Ising model on the Shastry–Sutherland lattice, with J₁, J₂, J₄, J₅, J₆ and J₇

The infinite Shastry–Sutherland lattice has sites (1,−2), (−2,−1), (2,1), (−1,2), repeated with periods (6,0) and (0,6), with metric R² = x² + y². Each site has a spin σ = ±1, and H = Σ J σᵢσⱼ, counting each pair once, with couplings labelled by symmetry class.

class | R² | example | pairs per site
1 | 8 | (4,−1) to (2,1) | 1/2
2 | 10 | (2,1) to (−1,2) | 2
4 | 32 | (1,−2) to (5,2) | 1/2
5 | 34 | (1,−2) to (−4,1) | 2
6 | 36 | (−4,1) to (2,1) | 2
7 | 58 | (−5,−2) to (2,1) | 2

Bound the ground-state energy per site, E₀, for (J₁, J₂, J₄, J₅, J₆, J₇) = (3, 1, 1, 2, −1, −1), (5, 2, −2, −1, 2, −2), (10, −7, 1, 2, 1, −1) and (12, 9, 6, 3, −2, −5).

With spatial averages C = ⟨σᵢσⱼ⟩, the energy per site is E = (1/2)J₁C₁ + 2J₂C₂ + (1/2)J₄C₄ + 2J₅C₅ + 2J₆C₆ + 2J₇C₇. An inequality that holds in every state of a small cluster can be averaged over all the cluster's symmetry images. That makes it a linear constraint on these moments in any configuration, periodic or not. Below, a, b, c, … are the values on a cluster's sites, in order, and brackets give the classes of their pairs. Each step adds a constraint that the last optimum violates, and minimizes E again. The steps were picked from a wider search, with the final certificate known.

For (3, 1, 1, 2, −1, −1), E = (3/2)C₁ + 2C₂ + (1/2)C₄ + 4C₅ − 2C₆ − 2C₇. Term by term, E ≥ −12 at the moments (C₁, C₂, C₄, C₅, C₆, C₇) = (−1, −1, −1, −1, 1, 1).
On the triangle a (1,−2), b (2,1), c (8,1) [ab in class 2; bc in 6; ac in 7], ⟨(a+b−c)²⟩ = 3 + 2C₂ − 2C₆ − 2C₇ ≥ 1, as the sum is odd, so L₁ = 1 + C₂ − C₆ − C₇ ≥ 0. It was −2 at the last optimum; now linear programming gives E ≥ −8 at (−1, −1, −1, −1, 1, −1).
On the triangle a (4,−1), b (−1,2), c (1,4) [bc in 1; ab, ac in 5], (a+b+c)² ≥ 1 gives L₂ = 1 + C₁ + 2C₅ ≥ 0. It was −2; now E ≥ −5 at (1, −1, −1, −1, 1, −1).
On (1,−2), (2,1), (5,2) [ab, bc in 2; ac in 4], (a+b+c)² ≥ 1 gives L₃ = 1 + 2C₂ + C₄ ≥ 0. It was −2, but (1, 0, −1, −1, 1, 0) still reaches −5.
On (4,−1), (2,1), (−1,2) [ab in 1; bc in 2; ac in 5], (a−b+c)² ≥ 1 gives L₄ = 1 − C₁ − C₂ + C₅ ≥ 0. It was −1; now E ≥ −14/3 at (1/3, 0, −1, −2/3, 1, 0).
On (−4,1), (2,1), (1,4) [bc in 2; ac in 5; ab in 6], (a−b+c)² ≥ 1 gives L₅ = 1 − C₂ + C₅ − C₆ ≥ 0. It was −2/3, but (1/3, 0, −1, −2/3, 1/3, 2/3) still reaches −14/3.
On (1,−2), (5,2), (−2,5) [ab in 4; ac, bc in 7], (a+b−c)² ≥ 1 gives L₆ = 1 + C₄ − 2C₇ ≥ 0. It was −4/3; now E ≥ −9/2 at (1/2, −1/4, −1/2, −3/4, 1/2, 1/4).
The certificate is E + 9/2 = (7/4)L₁ + (7/4)L₂ + (3/8)L₃ + (1/4)L₄ + (1/4)L₅ + (1/8)L₆, in which no term is negative. From above, a search of periodic cells suggests σ = −1 only where y ≡ 1, 2, 4, 8, 10, 11, 17, 19 mod 24 (16-site cell). Per cell 2 of 8, 20 of 32, 6 of 8, 28 of 32, 8 of 32 and 12 of 32 pairs are antiparallel, which matches the optimum, so E₀ = −9/2.
Relative to the ordering energy (a uniformly random configuration’s energy minus this one’s), 9/2, the gap went 167%, 78%, 11%, 11%, 3.7%, 3.7%, 0, and dropping one constraint reopens it to 78% (L₁), 70% (L₂), 11% (L₃), 3.7% (L₄), 3.7% (L₅) or 3.7% (L₆). For general couplings the multipliers are (6J₂ + 2J₅ − J₁ − 3J₄ − 4J₆ − 6J₇)/8 on L₁, (J₁ + 2J₂ − J₄ + 6J₅ + 4J₆ − 2J₇)/8 on L₂, (6J₂ + 5J₄ + 2J₅ + 10J₇ − J₁ − 4J₆)/16 on L₃, (2J₂ + 6J₅ + 4J₆ − 3J₁ − J₄ − 2J₇)/8 on L₄, (J₁ − 6J₂ + 3J₄ − 2J₅ − 12J₆ + 6J₇)/8 on L₅ and (J₁ − 6J₂ + 3J₄ − 2J₅ + 4J₆ − 10J₇)/16 on L₆. Varying J₂ alone, the proof holds for 0 ≤ J₂ ≤ 4/3. Below 0 the structure is beaten by σ = −1 only where y ≡ 1, 2, 4, 5, 8, 11, 19, 22 mod 24 (16-site cell), with moments (−1/2, 1/4, 1/2, −1/4, 1/2, 3/4). Above 4/3 it is beaten by σ = −1 only where x ≡ 0 mod 2 (4-site cell), with moments (1, −1, 1, −1, 1, −1).

For (5, 2, −2, −1, 2, −2), E = (5/2)C₁ + 4C₂ − C₄ − 2C₅ + 4C₆ − 4C₇. With L₁ to L₆, E ≥ −35/2 at (−1, −1, 1, 1, −1, 1).
On (1,−2), (8,1), (1,4) [ac in 6; ab, bc in 7], (a−b+c)² ≥ 1 gives L₇ = 1 + C₆ − 2C₇ ≥ 0. It was −2; now E ≥ −27/2 at (−1, −1, 1, 1, −1, 0).
On (1,−2), (2,1), (1,4) [ab, bc in 2; ac in 6], (a+b+c)² ≥ 1 gives L₈ = 1 + 2C₂ + C₆ ≥ 0. It was −2; now E ≥ −19/2 at (−1, −1/2, 1, 1, 0, 1/2).
On the sites of L₂, (b+c−a)² ≥ 1 gives L₉ = 1 + C₁ − 2C₅ ≥ 0. It was −2; now E ≥ −15/2 at (−1, −1/2, 1, 0, 0, 1/2).
On (1,−2), (2,1), (−2,5) [ab in 2; bc in 4; ac in 7], (a+b−c)² ≥ 1 gives L₁₀ = 1 + C₂ − C₄ − C₇ ≥ 0. It was −1, but (−1, 0, 1, 0, −1, 0) still reaches −15/2.
On a (−2,−1), b (2,−5), c (2,1), d (−4,1) [da in 1; ab in 4; bc, cd in 6], one of a = b, b ≠ c, c ≠ d, d ≠ a must fail. Their failure rates obey (1 − C₄)/2 + 2(1 + C₆)/2 + (1 + C₁)/2 ≥ 1, or L₁₁ = 2 + C₁ − C₄ + 2C₆ ≥ 0. It was −2; now E ≥ −41/6 at (−1, −1/3, 1/3, 0, −1/3, 1/3).
On (2,1), (−1,2), (1,4) [bc in 1; ab, ac in 2], (a+b+c)² ≥ 1 gives L₁₂ = 1 + C₁ + 2C₂ ≥ 0. It was −2/3; now E ≥ −25/4 at (−1/2, −1/4, 1/2, 1/4, −1/2, 1/4).
The certificate is E + 25/4 = (29/16)L₇ + (15/16)L₈ + L₉ + (3/8)L₁₀ + (5/8)L₁₁ + (7/8)L₁₂. Take σ = −1 only where 2x + 3y ≡ 1, 2, 7, 11, 16, 17, 20, 22 mod 24 (16-site cell). Per cell 6 of 8, 20 of 32, 2 of 8, 12 of 32, 24 of 32 and 12 of 32 pairs are antiparallel, which matches the optimum, so E₀ = −25/4.
Relative to the ordering energy, 25/4, the gap went 180%, 116%, 52%, 20%, 20%, 9.3%, 0, and dropping one constraint reopens it to 23% (L₇), 20% (L₈), 24% (L₉), 4.0% (L₁₀), 20% (L₁₁) or 9.3% (L₁₂). The simpler choice of σ = −1 only where 3x + y ≡ 1, 11 mod 12 (8-site cell) has moments (−1, 0, −1, 0, −1, 0), so the certificate's nonzero term is L₁₀ = 2, and it lies (3/8)·2 = 3/4 above the lower bound.

For (10, −7, 1, 2, 1, −1), E = 5C₁ − 14C₂ + (1/2)C₄ + 4C₅ + 2C₆ − 2C₇. With L₁ to L₁₂, E ≥ −43/2 at (−1, 1, −1, 0, −1, 0).
On the sites of L₁₂, (b+c−a)² ≥ 1 gives L₁₃ = 1 + C₁ − 2C₂ ≥ 0. It was −2; now E ≥ −23/2 at (0, 1/2, −1, −1/2, −1, 0).
On (1,−2), (−4,1), (1,4) [ab, bc in 5; ac in 6], (a+b+c)² ≥ 1 gives L₁₄ = 1 + 2C₅ + C₆ ≥ 0. It was −1; now E ≥ −61/6 at (1/3, 2/3, −1, 0, −1, 0).
On the sites of L₈, (a−b+c)² ≥ 1 gives L₁₅ = 1 − 2C₂ + C₆ ≥ 0. It was −4/3; now E ≥ −10 at (0, 1/2, 0, −1/2, 0, 1/2).
On a (2,−5), b (−2,−1), c (4,−1), d (2,1), e (−1,2), f (5,2) [cd in 1; be, cf, de, df in 2; ac, bd in a further class 3, with R² = 20; ab in 4; ce in 5; ad, bc, ef in 6; ae, af, bf in 7], ⟨(c+2e+f−a−b−d)²⟩ = 9 − 2C₁ − 8C₂ + 2C₄ + 4C₅ + 4C₆ − 8C₇ ≥ 1, so L₁₆ = 4 − C₁ − 4C₂ + C₄ + 2C₅ + 2C₆ − 4C₇ ≥ 0. It was −1; now E ≥ −19/2 at (0, 1/2, −1, −1/2, 0, 0).
The certificate is E + 19/2 = (1/4)L₂ + (1/2)L₄ + (23/4)L₁₃ + L₁₄ + (1/2)L₁₆. Take σ = −1 only where 3x + y ≡ 1, 3 mod 8 (16-site cell). Per cell 4 of 8, 8 of 32, 0 of 8, 24 of 32, 16 of 32 and 8 of 32 pairs are antiparallel, and the moments are (0, 1/2, 1, −1/2, 0, 1/2), so E₀ = −19/2.
Relative to the ordering energy, 19/2, the gap went 126%, 21%, 7.0%, 5.3%, 0, and dropping one constraint reopens it to 56% (L₁₃) or 5.3% (L₁₆). Dropping just L₂, L₄ or L₁₄ costs nothing. The simpler choice of σ = −1 only where y ≡ 1, 2, 4, 5 mod 12 (8-site cell) has moments (0, 1/2, 0, −1/2, 0, −1/2), so the certificate's nonzero term is L₁₆ = 3, and it lies (1/2)·3 = 3/2 above the lower bound.

For (12, 9, 6, 3, −2, −5), E = 6C₁ + 18C₂ + 3C₄ + 6C₅ − 4C₆ − 10C₇. With L₁ to L₁₆, E ≥ −17 at (0, −1/2, 0, −1/2, 0, 1/2).
On a (1,−2), b (4,−1), c (2,1), d (−1,2), e (5,2), f (1,4), g (−2,5), add these lines, whose means follow the arrows:
  2bc + df → 3C₁
  ab + ac + be + cd + ce + cf + dg + fg → 8C₂
  ae → C₄
  bd + bf → 2C₅
  −(ag + eg) → −2C₇
Over 2⁷ states the least sum is −4, so L₁₇ = 4 + 3C₁ + 8C₂ + C₄ + 2C₅ − 2C₇ ≥ 0. It was −2; now E ≥ −41/3 at (1/3, −1/3, −1/3, −2/3, 1/3, 1/3).
The certificate is E + 41/3 = (13/3)L₁ + L₂ + (1/6)L₃ + (7/6)L₆ + (1/3)L₁₄ + (5/3)L₁₇. Take σ = −1 only at (4,−13), (4,−7), (2,1), (8,1), (14,1), (−7,2), (−1,2), (5,2), (1,4), (−8,5), (1,10), (1,16), with periods (6,6), (18,−18) (24-site cell). Per cell 4 of 12, 32 of 48, 8 of 12, 40 of 48, 16 of 48 and 16 of 48 pairs are antiparallel, which matches the optimum, so E₀ = −41/3.
Relative to the ordering energy, 41/3, the gap went 24%, 0, and dropping one constraint reopens it to 24% (L₁), 4.9% (L₂), 0.98% (L₃), 9.8% (L₆), 0.98% (L₁₄) or 24% (L₁₇). For general couplings the multipliers are (2J₂ + 4J₅ − 2J₁ − J₄ − 8J₆ − 2J₇)/6 on L₁, (J₁ − 2J₂ + J₄ + 2J₅ − 4J₆ + 2J₇)/4 on L₂, (2J₂ + 5J₄ + 4J₅ + 10J₇ − 2J₁ − 8J₆)/12 on L₃, (J₁ − 4J₂ + 2J₄ − 2J₅ + 4J₆ − 8J₇)/12 on L₆, (2J₂ + 4J₅ + 4J₆ − 2J₁ − J₄ − 2J₇)/6 on L₁₄ and (J₁ + 2J₂ − J₄ − 2J₅ + 4J₆ − 2J₇)/12 on L₁₇. Varying J₄ alone, the proof holds for 28/5 ≤ J₄ ≤ 8. Above 8 the structure is beaten by σ = −1 only where y ≡ 1 mod 3 (4-site cell), with moments (−1, 0, −1, 0, 1, 0).

The searches whose results were kept took 0.7 s.